A ground-state bootstrap for a spin-½ chain with XXZ, ZXX, YIY and XX terms

Each site n ∈ ℤ has a spin ½, with Pauli matrices Xₙ, Yₙ, Zₙ, and

H = Σₙ [XₙXₙ₊₁Zₙ₊₂ + ZₙXₙ₊₁Xₙ₊₂ − 0.5 YₙYₙ₊₂ − XₙXₙ₊₁].

Without a trial state, bound ⟨XₙXₙ₊₁⟩ and the energy per site, e, in every translation-invariant ground state.

Bounds are rounded outwards (lower ones down, upper ones up). Widths and percentages come from the printed bounds.

A ground state is stationary and no local operator A can lower its energy, so ⟨[H, A]⟩ = 0 and ⟨A†[H, A]⟩ ≥ 0. Here

[H, Xₙ] = 2i(0.5Yₙ₋₂Zₙ + 0.5ZₙYₙ₊₂ + Xₙ₋₂Xₙ₋₁Yₙ + YₙXₙ₊₁Xₙ₊₂),
[H, Yₙ] = 2i(−Xₙ₋₁Zₙ − ZₙXₙ₊₁ − Xₙ₋₂Xₙ₋₁Xₙ + Zₙ₋₂Xₙ₋₁Zₙ + Xₙ₋₁ZₙZₙ₊₁ + Zₙ₋₁ZₙXₙ₊₁ − XₙXₙ₊₁Xₙ₊₂ + ZₙXₙ₊₁Zₙ₊₂),
[H, Zₙ] = 2i(Xₙ₋₁Yₙ + YₙXₙ₊₁ − 0.5Yₙ₋₂Xₙ − 0.5XₙYₙ₊₂ − Zₙ₋₂Xₙ₋₁Yₙ − Xₙ₋₁YₙZₙ₊₁ − Zₙ₋₁YₙXₙ₊₁ − YₙXₙ₊₁Zₙ₊₂).

A semidefinite program over locally translation-invariant density matrices on four spins gives only ⟨XₙXₙ₊₁⟩ ≥ −1. Each line adds one equation, or the real part of one inequality, rescaled and with its strings translated to the origin. It was picked for its gain and brevity, from up to 12 violated ones tried at that step. Its value at the previous optimum and the program's new bound follow. Any last steps that gained almost nothing are left out.
- A = 2Y₁Y₂ + Z₁Z₂: ⟨5X₁X₂ − 4X₁X₃ + Y₁Y₃ − 5X₁X₂Z₃ − 5Z₁X₂X₃ + 2Z₁X₂X₄ + 2X₁X₃Z₄⟩ ≥ 0 (was −9.00), and now ⟨XₙXₙ₊₁⟩ ≥ −0.736.
- A = Y₁X₂: ⟨2Z₁ − 2Z₁Z₂ + 2X₁X₃ − 2Z₁Z₃ + 2X₁Z₂X₃ − Y₁Y₂Z₃ − Y₁Z₂Y₄ + 2X₁X₂X₃X₄ − 2Y₁Y₂X₃X₄ − 2Z₁X₂Z₃X₄⟩ = 0 (was 2.27), and now ⟨XₙXₙ₊₁⟩ ≥ −0.632.
- A = 2X₂ + 2iY₂ + Z₁X₂: ⟨26X₁X₂ + 4Y₁Y₂ + 6Y₁Y₃ − 17X₁X₂Z₃ − 4Y₁Y₂Z₃ + 2Y₁Z₂Y₃ − 19Z₁X₂X₃ − 4Z₁Y₂Y₃ + 2Z₁Y₂Y₄ + 4Z₁X₃X₄ − 4Z₁Z₂X₃X₄⟩ ≥ 0 (was −8.57), and now ⟨XₙXₙ₊₁⟩ ≥ −0.585.
- A = X₁Z₂ − Z₁X₂: ⟨2X₁X₂ − Y₁Y₂ + Z₁Z₂ + 2Y₁Y₃ − Y₁Y₄ − 2X₁X₂Z₃ − 2Z₁X₂X₃ − 2Z₁Z₂Z₃⟩ ≥ 0 (was −0.31), and now ⟨XₙXₙ₊₁⟩ ≥ −0.582.

Starting afresh from ⟨XₙXₙ₊₁⟩ ≤ 1:
- A = 2X₁ − iY₁: ⟨6X₁X₂ − 4Y₁Y₃ + 7X₁X₂Z₃ + 7Z₁X₂X₃⟩ ≤ 0 (was 6.00), and now ⟨XₙXₙ₊₁⟩ ≤ 0.885.
- A = Y₁X₂: ⟨2Z₁ − 2Z₁Z₂ + 2X₁X₃ − 2Z₁Z₃ + 2X₁Z₂X₃ − Y₁Y₂Z₃ − Y₁Z₂Y₄ + 2X₁X₂X₃X₄ − 2Y₁Y₂X₃X₄ − 2Z₁X₂Z₃X₄⟩ = 0 (was 2.29), and now ⟨XₙXₙ₊₁⟩ ≤ 0.846.
- A = 2X₂ − iY₂ − Z₁X₂: ⟨2X₁X₂ − Y₁Y₂ − 3Y₁Y₃ + 4X₁X₂Z₃ + Y₁Y₂Z₃ + Y₁Z₂Y₃ + 5Z₁X₂X₃ + Z₁Y₂Y₃ + Z₁Y₂Y₄ − Z₁X₃X₄ − 2Z₁Z₂X₃X₄⟩ ≤ 0 (was 0.23), and now ⟨XₙXₙ₊₁⟩ ≤ 0.843.

Starting afresh from e ≤ 1.623:
- A = 2Z₁ − iY₁X₂: ⟨8Z₁ + 10X₁X₂ − 4X₁X₃ + 5Y₁Y₃ − 10X₁X₂Z₃ − 12Z₁X₂X₃ + 4Z₁X₂X₄⟩ ≥ 4 (was −25.16), and now e ≤ 0.301.
- A = Y₁X₂: ⟨2Z₁ − 2Z₁Z₂ + 2X₁X₃ − 2Z₁Z₃ + 2X₁Z₂X₃ − Y₁Y₂Z₃ − Y₁Z₂Y₄ + 2X₁X₂X₃X₄ − 2Y₁Y₂X₃X₄ − 2Z₁X₂Z₃X₄⟩ = 0 (was −1.60), and now e ≤ 0.243.
- A = X₁X₂ − 3Z₁Z₂: ⟨9X₁X₂ + 3Y₁Y₂ + 10Y₁Y₃ + 3Y₁Y₄ − 10X₁X₂Z₃ − 6X₁Z₂X₃ − 10Z₁X₂X₃⟩ ≥ 0 (was −6.08), and now e ≤ 0.203.

The state may be averaged over complex conjugation and over the Pauli strings that commute with H, which settles many equations. With the remaining ones that fit the window (for single strings A within it), and the inequalities of all A on k adjacent spins, the bounds are as follows. Widths are those of e, relative to the estimate |e| ≈ 1.67337 from the trial state below.

spins | k | equations | ⟨XₙXₙ₊₁⟩ | e | width / |e| | time
3 | 1 | 0 | −0.790 to 0.924 | −2.620 to 0.001 | 157% | 0.08 s
4 | 2 | 2 | −0.539 to 0.801 | −1.941 to 0.001 | 116% | 0.1 s
5 | 3 | 10 | −0.357 to 0.724 | −1.712 to −0.637 | 64% | 0.6 s
6 | 3 | 44 | −0.287 to 0.708 | −1.709 to −0.662 | 63% | 4 s

A matrix-product state of bond dimension 32 has ⟨XₙXₙ₊₁⟩ = 0.6923 and proves e ≤ −1.67337. On six spins:

conditions | ⟨XₙXₙ₊₁⟩
equations only | −0.778 to 0.720
equations, k = 1 | −0.435 to 0.720
equations, k = 2 | −0.416 to 0.720
equations, k = 3 | −0.287 to 0.708
e ≤ −1.67337 only | 0.449 to 0.770
equations, k = 3, e ≤ −1.67337 | 0.551 to 0.697

The interval from commutators, of width 0.995, is 3.1 times wider than the one from the trial energy, of width 0.321. On six spins positivity alone gives e ≥ −1.709, and commutators add nothing to these digits. Without a trial state, the best bounds are −0.287 ≤ ⟨XₙXₙ₊₁⟩ ≤ 0.708 and −1.709 ≤ e ≤ −0.662. They come from the first table's row for six spins. The programs' certificates are not printed.